Bose–Hubbard model on the chain of linked triangles at filling 2

Each site of the infinite chain of linked triangles (each triangle has a base AA and a tip B, and a link joins each base to the next) holds any number of bosons, n = b†b. An A site (2/3 of all) has 1 tip bond, 1 base bond and 1 link bond, and a B site has 2 tip bonds.
H = −Σ_tip K_ij − ½ Σ_base K_ij − ½ Σ_link K_ij + Σ u_i, with K_ij = b_i†b_j + h.c. and u = 4n(n − 1), to which B sites add −4n.
Bound e, the lowest energy per site at mean density ⟨n⟩ = 2.

Bounds and percentage ranges are rounded outwards (lower ends down, upper ends up). Gaps and other percentages come from the printed numbers.

Anderson's bound writes H as a sum of overlapping cluster Hamiltonians h, each at least its lowest level. A chemical potential handles the density: replacing u by v = u − 8.5n shifts e by −17. Each h conserves N = Σ n, so small N can be diagonalized (levels at or near the minimum are rounded down, to certified floors). For the tail of large N, h is bounded by a sum of one-site floors, since ±K_ij ≤ n_i + n_j.
A tip bond, from A to B, has h = −K₁₂ + ½v₁ + ½v₂. On |0, 4⟩, |1, 3⟩, |2, 2⟩, |3, 1⟩, |4, 0⟩ it is [−1, −2, 0, 0, 0; −2, −11, −√6, 0, 0; 0, −√6, −13, −√6, 0; 0, 0, −√6, −7, −2; 0, 0, 0, −2, 7]. For N = 0…5 the lowest levels are 0, −6.664, −11.462, −14.335, −15.2535, −14.205. For whole n the floor is 2n² − 7.25n ≥ 3n − 12.75 on A and 2n² − 9.25n ≥ 3n − 18.75 on B, so h ≥ 3N − 31.5, which is at least −13.5 from N = 6 on.
A base bond has h = −½K₁₂ + ¼(v₁ + v₂). On |2, 2⟩, |3, 1⟩, |4, 0⟩ (symmetrized) it is [−9/2, −√3, 0; −√3, −5/2, −1; 0, −1, 7/2]. For N = 0…4 the lowest levels are 0, −2.625, −4.664, −5.521, −5.5283. For whole n the floor is n² − 3.625n ≥ n − 5.25 on each end, so h ≥ N − 10.5, which is at least −5.5 from N = 5 on.
A link bond has the same h as a base bond.
So e ≥ 17 + 2/3 × (−15.2535) + 1/3 × (−5.5283) + 1/3 × (−5.5283) ≥ 3.145.

For the star of bonds around an A site, let h be 0.74u − 7.19n at the centre, plus 0.31u − 2.765n − 0.71K for its tip neighbour, plus 0.08u − 0.57n − 0.25K for its base neighbour, plus 0.08u − 0.57n − 0.25K for its link neighbour. For N = 0…12 the lowest levels are 0, −7.359, −11.697, −14.246, −15.554, −16.32, −16.889, −17.0927, −17.059, −16.738, −16.15, −15.306, −14.173. For whole n the floor is 2.96n² − 11.36n ≥ 1.5n − 13.88 on the centre, 1.24n² − 5.955n ≥ 1.5n − 11.205 on one tip, 0.32n² − 1.14n ≥ 1.5n − 5.44 on one tip and 0.32n² − 1.14n ≥ 1.5n − 5.44 on one tip, so h ≥ 1.5N − 35.965, which is at least −16.465 from N = 13 on.
For the star of bonds around a B site, let h be 0.38u − 3.68n at the centre, plus the mean of 0.2u − 1.76n − 0.58K over its 2 tip neighbours. For N = 0…9 the lowest levels are 0, −5.239, −7.591, −8.783, −9.724, −10.232, −10.42, −10.247, −9.721, −8.852. For whole n the floor is 1.52n² − 7.3n ≥ 0.9n − 10.92 on the centre and 0.4n² − 1.57n ≥ 0.9n − 3.81 on each of 2 tips, so h ≥ 0.9N − 18.54, which is at least −9.54 from N = 10 on.
The stars add up to H with u replaced by u − 9.21n, so e ≥ 18.42 + 2/3 × (−17.0927) + 1/3 × (−10.42) ≥ 3.551.

Trial states bound e from above. The best Gutzwiller product of one-site states that was found has probabilities P(0), P(1), … ≈ 0.006, 0.262, 0.615, 0.113, 0.004, <0.001, … with |⟨b⟩| = 1.11 on A, and 0.001, 0.067, 0.584, 0.324, 0.024, <0.001, … with |⟨b⟩| = 1.22 on B. From its unrounded amplitudes, on-site energy 6.698 and hopping −2.63 give e ≤ 4.068. Products of clusters of 2 sites, holding 1/2 of the tip bonds and 1/2 of the link bonds, give 3.977. Matrix-product states of bond dimension 2, 4, 8 and 12 give 3.826, 3.745, 3.730 and 3.729.

In the table, a cluster's bonds first have equal weights within a class, each with its share of its ends. Then each u, n and bond gets its own weight. The chemical potential is optimized for every entry. Sectors up to the listed N (lower for a row's smaller clusters) are certified one by one, on symmetric states, which hold the lowest level by Perron–Frobenius. A double star is a bond and every bond that touches it. A star's rim is the bonds among its tips. 'With all neighbours' adds every adjacent site, and all bonds among them. Gaps from the reweighted bounds to 3.729 are relative to T = 2.74, the size of the hopping energy in the matrix-product state.
clusters | sites | N ≤ | states in the largest sector | e ≥ (equal) | e ≥ (reweighted) | gap | seconds
bonds | 2, 2, 2 | 24 | 25 | 3.145 | 3.225 | 18% | 0.4
triangles + link bonds | 3, 2 | 10 | 36 | 3.432 | 3.432 | 11% | 0.1
stars | 4, 3 | 12 | 455 | 3.532 | 3.572 | 5.7% | 0.9
stars with their rims | 4, 3 | 12 | 455 | 3.542 | 3.616 | 4.1% | 0.9
triangles with all neighbours | 5 | 19 | 4455 | 3.642 | 3.658 | 2.6% | 2
double stars | 4, 5, 6 | 22 | 40404 | 3.613 | 3.657 | 2.6% | 19
bonds with all neighbours | 4, 5, 6 | 22 | 40404 | 3.621 | 3.666 | 2.3% | 16

Once averaged over the lattice's symmetries, a state has the same ⟨n⟩, ⟨u⟩ and ⟨K⟩ throughout each class, and reweighting exploits that. The optimum of the equally weighted bonds with all neighbours has these uncertified averages (leaving out a cluster whose bonds' best weights are nearly 0, where any missing share lies):
part | averages | its best share of the class's u or K
α: 2 A sites of degree 3 | ⟨n⟩ = 1.83, ⟨u⟩ = 7.53 | 0.03
β: 1 B site of degree 2 | ⟨n⟩ = 2.27, ⟨u⟩ = 3.93 | 0.03
γ: 2 A sites of degree 1 | ⟨n⟩ = 1.93, ⟨u⟩ = 8.19 | <0.01
1 base bond α–α | ⟨K⟩ = 2.54 | 0.03
2 tip bonds α–β | ⟨K⟩ = 3.00 | 0.03
2 link bonds α–γ | ⟨K⟩ = 2.48 | 0.03
δ: 2 A sites of degree 3 | ⟨n⟩ = 1.85, ⟨u⟩ = 7.56 | 0.78
ε: 2 B sites of degree 2 | ⟨n⟩ = 2.28, ⟨u⟩ = 3.98 | 0.96
ζ: 2 A sites of degree 2 | ⟨n⟩ = 1.87, ⟨u⟩ = 7.81 | 0.18
1 link bond δ–δ | ⟨K⟩ = 1.85 | 0.95
2 tip bonds δ–ε | ⟨K⟩ = 3.01 | 0.70
2 base bonds δ–ζ | ⟨K⟩ = 2.60 | 0.96
2 tip bonds ε–ζ | ⟨K⟩ = 3.11 | 0.26
After reweighting, ⟨u⟩ = 7.50 to 7.70 on A sites, ⟨u⟩ = 4.09 on B sites, ⟨K⟩ = 2.59 on base bonds, ⟨K⟩ = 3.04 on tip bonds and ⟨K⟩ = 2.22 on link bonds. Leaving the weights of n, of u or of the bonds unoptimized gives 3.631, 3.632 or 3.631. With all weights free, also making equivalent sites agree on every P(n) up to n = 5 gives 3.668. Thus 3.668 ≤ e ≤ 3.729, and the Gutzwiller bound is too high by 12% to 15% of T.

With the hopping scaled by s, using reweighted triangles with all neighbours:
s | e ≥ | Gutzwiller e ≤ | its largest |⟨b⟩|
1/4 | 5.222 (limited by the tail) | 5.334 | 0
1/2 | 4.873 | 5.166 | 0.95
3/4 | 4.326 | 4.683 | 1.14
5/4 | 2.918 | 3.380 | 1.28
3/2 | 2.134 | 2.642 | 1.31
2 | 0.478 | 1.068 | 1.36
As e is concave in s, the true hopping energy at s = 1 is at least (2.134 − 3.729)/0.5 = −3.19 and at most (3.729 − 4.326)/0.25 = −2.388.